A spin-3 Bose gas with collision energies 0, 5, 2, 5: bounds for all particle numbers

N bosons of spin f = 3 share one spatial mode, so each has 7 states. With n_F the number of pairs of total spin F = 0, 2, 4, 6,
H = 5 n₂ + 2 n₄ + 5 n₆.
Bound the ground-state energy E_N for every N, and the energy per pair e = lim 2E_N/N².

Bounds are rounded outwards (lower ones down, upper ones up).

The energy per pair is linear in the fractions x_F of pairs with each F, and any condensate bounds it from above. In one Zeeman state the x_F are squared Clebsch–Gordan coefficients, and the energies are about 5 for |3⟩, 3.636 for |2⟩, 4.221 for |1⟩ and 3.584 for |0⟩. The lowest has x = (1/7, 4/21, 18/77, 100/231). Among all superpositions of two Zeeman states, the following have the two lowest interior minima. The state √p |2⟩ + √(1 − p) |−2⟩ has (40/11) p² + (40/11) (1 − p)² + (256/77) p(1 − p), which is 204/77 ≤ 2.650 at p = 1/2. The state √p |3⟩ + √(1 − p) |0⟩ has 5 p² + (276/77) (1 − p)² + (56/11) p(1 − p), which is 9692/2959 ≤ 3.276 at p = 80/269. A search over all 7 amplitudes finds nothing below the best of these, so e ≤ 2.650, with x ≈ (0.143, 0, 0.545, 0.312).

For k = 1, …, 6, the rank-k multipole's square, N + 2 Σ R_k(F) n_F with the 6j symbol R_k(F) = 7{3 3 F; 3 3 k}, isn't negative. So G_k = Σ R_k(F) x_F ≥ −1/(N − 1), which tends to 0. Minimizing over the x_F under such conditions bounds e from below. Start from e ≥ 0 at x₀ = 1, and each time impose the violated one that gains most.
1. G₁ = (−12 x₀ − 9 x₂ − 2 x₄ + 9 x₆)/12 is −1 there. Imposing G₁ ≥ 0 gives e ≥ 2.545, at x₄ = 9/11 and x₆ = 2/11. In its place, G₃ (which was −1.0) would give 1.714 and G₅ (which was −1.0) would give 1.590.
2. G₂ = (60 x₀ + 19 x₂ − 30 x₄ + 25 x₆)/60 is −1/3 there. Imposing G₂ ≥ 0 gives e ≥ 2.649, at x₀ = 1/7, x₄ = 6/11 and x₆ = 24/77.
All 6 now hold. As Σ x_F = 1,
5 x₂ + 2 x₄ + 5 x₆ = 204/77 + (228/77) G₁ + (24/77) G₂ + (246/55) x₂,
so for every N, (204/77) N(N − 1) − (36/11) N ≤ 2E_N ≤ (204/77) N(N − 1).

The two sides meet: e = 204/77, against a mean of 27/7 over all pair states. So the condensate √(1/2) |2⟩ + √(1/2) |−2⟩ is a global minimum, and any other also has G₁ = G₂ = x₂ = 0. Unrounded, the best condensate has G₁ = 0, G₂ = 0, G₃ = 0, G₄ ≈ 0.42, G₅ = 0, G₆ ≈ 0.17.

At finite N, the bounds on E_N are:
N | ≥ (same certificate) | ≥ (linear program at this N) | ≤ (diagonalization) | ≤ (condensate)
8 | 61.0 | 61.0 | 62.5 | 74.2
9 | 80.6 | 80.6 | 83.7 | 95.4
12 | 155.2 | 155.2 | 157.2 | 174.9
16 | 291.7 | 291.7 | 294.4 | 318.0
24 | 691.9 | 691.9 | 695.8 | 731.3